Rydberg blockade on a line of 19, at detuning Δ = −1

19 atoms are numbered along a line, and first and second neighbours are blockaded. No such pair may be doubly excited. In units of half the Rabi frequency, H = −Σ σˣᵢ − Δk on the allowed configurations, where k counts excited atoms and Δ = −1. Bound the lowest energy E₀.

Bounds, including those on Hψ/ψ, ⟨k⟩ and the cliques' levels, are rounded outwards (lower ones down, upper ones up). Widths come from the printed bounds.

Keeping the blockade only inside the cliques {1,2,3}, {4,5,6}, {7,8,9}, {10,11,12}, {13,14,15}, {16}, {17,18,19} enlarges the space, which can only lower the energy. Each clique is then a superatom whose drive grows as √size, with lowest level −(−1 + √(1 + 4×3))/2 > −1.303 and −(−1 + √(1 + 4×1))/2 > −0.619, so E₀ ≥ −6×1.303 − 0.619 = −8.437.

Off-diagonal elements are ≤ 0, so E₀ ≥ min Hψ/ψ for any ψ > 0 (Barta). The N(k) configurations with k excitations leave at most F(k) atoms free to be excited. Take ψ = 0.45ᵏ. Then Hψ/ψ (last column) is lowest for an excited set that leaves the most free:
k | N | such a set | its free atoms | F | −k/0.45 + k − 0.45F ≥
0 | 1 | {} | {1…19} | 19 | −8.55
1 | 19 | {1} | {4…19} | 16 | −8.43
2 | 136 | {1,4} | {7…19} | 13 | −8.3
3 | 455 | {1,4,7} | {10…19} | 10 | −8.17
4 | 715 | {1,4,7,10} | {13…19} | 7 | −8.04
5 | 462 | {1,4,7,10,13} | {16,17,18,19} | 4 | −7.92
6 | 84 | {1,4,7,10,13,16} | {19} | 1 | −7.79
7 | 1 | {1,4,7,10,13,16,19} | {} | 0 | −8.56
So this ψ gives E₀ ≥ −8.56. From above, ψ = 0.4ᵏ weights the rows by N×0.16ᵏ, mostly k = 0 (10.1%), k = 1 (30.7%), k = 2 (35.2%), k = 3 (18.8%) and k = 4 (4.7%). The unrounded weights give ⟨k⟩ ≥ 1.789, so E₀ ≤ −(−1 + 2/0.4)⟨k⟩ ≤ −7.15.

Now let ψ be any function of k. Barta gives E₀ ≥ −8.26 if every ratio r(k) = ψ(k+1)/ψ(k) has F(k)r(k) ≤ 8.26 + k − k/r(k−1). Rounding each down:
  r(0) = 8.26/19 → 0.4347
  r(1) = (8.26 + 1 − 1/0.4347)/16 → 0.4349
  r(2) = (8.26 + 2 − 2/0.4349)/13 → 0.4354
  r(3) = (8.26 + 3 − 3/0.4354)/10 → 0.4369
  r(4) = (8.26 + 4 − 4/0.4369)/7 → 0.4435
  r(5) = (8.26 + 5 − 5/0.4435)/4 → 0.4965
  r(6) = (8.26 + 6 − 6/0.4965)/1 → 2.1754
and finally 8.26 + 7 − 7/2.1754 ≈ 12 ≥ 0. This is a tridiagonal eigenproblem with squared off-diagonals (k+1)F(k) = 19, 32, 39, 40, 35, 24, 7. Rayleigh's upper bound replaces F(k) by its mean (k+1)N(k+1)/N(k), giving 19, 2²×136/19 ≈ 28.6, 3²×455/136 ≈ 30.1, 4²×715/455 ≈ 25.1, 5²×462/715 ≈ 16.2, 6²×84/462 ≈ 6.55, 7²×1/84 ≈ 0.583.

Or each excited atom brings its own factor:
atoms | neighbours | factor | true occupation ≈
1, 19 | 1: {2,3} | 0.46 | 0.15
2, 18 | 2: {1,3,4} | 0.42 | 0.10
3, 17 | 3: {1,2,4,5} | 0.42 | 0.07
4, 16 | 4: {2,3,5,6} | 0.46 | 0.09
5, 15 | 5: {3,4,6,7} | 0.42 | 0.09
6, 14 | 6: {4,5,7,8} | 0.42 | 0.08
7, 13 | 7: {5,6,8,9} | 0.46 | 0.09
8, 12 | 8: {6,7,9,10} | 0.42 | 0.09
9, 11 | 9: {7,8,10,11} | 0.42 | 0.09
10 | 10: {8,9,11,12} | 0.46 | 0.09
Of the 1873 configurations, none is worse than the first of these three:
  {2,5,8,11,14,17} excited, none free: 6 − 6/0.42 ≥ −8.286
  {2,5,8,11,14,18} excited, none free: 6 − 6/0.42 ≥ −8.286
  {2,5,8,11,15,18} excited, none free: 6 − 6/0.42 ≥ −8.286
So E₀ ≥ −8.286, against −8.56 with one factor.

Barta's and Rayleigh's bounds, each optimized separately, with parameters counted after symmetry and widths relative to the 7.2006 that driving provably gains:
  ψ(k), from the two tridiagonal eigenvalues (7 parameters): [−8.2511, −7.1626], 15%
  a factor per excited atom (10 parameters): [−8.2601, −7.1882], 15%
  × a function of k (16 parameters, 0.1 s): [−7.8167, −7.1902], 8.7%
  × a factor per free atom (25 parameters, 0.3 s): [−7.2364, −7.2003], 0.50%
  × pair factors at distance 2 in the blockade graph (32 parameters, 0.7 s): [−7.2224, −7.2004], 0.31%
  eigenvector (all 1873 configurations): [−7.2007, −7.2006]

Eigenvectors also give E₀ ≥ −6.7763 at Δ = −1.25 and −7.6638 at −0.75. By concavity in Δ, the ground state's ⟨k⟩ lies between 4(7.2006 − 6.7763) = 1.6972 and 4(7.6638 − 7.2006) = 1.8528.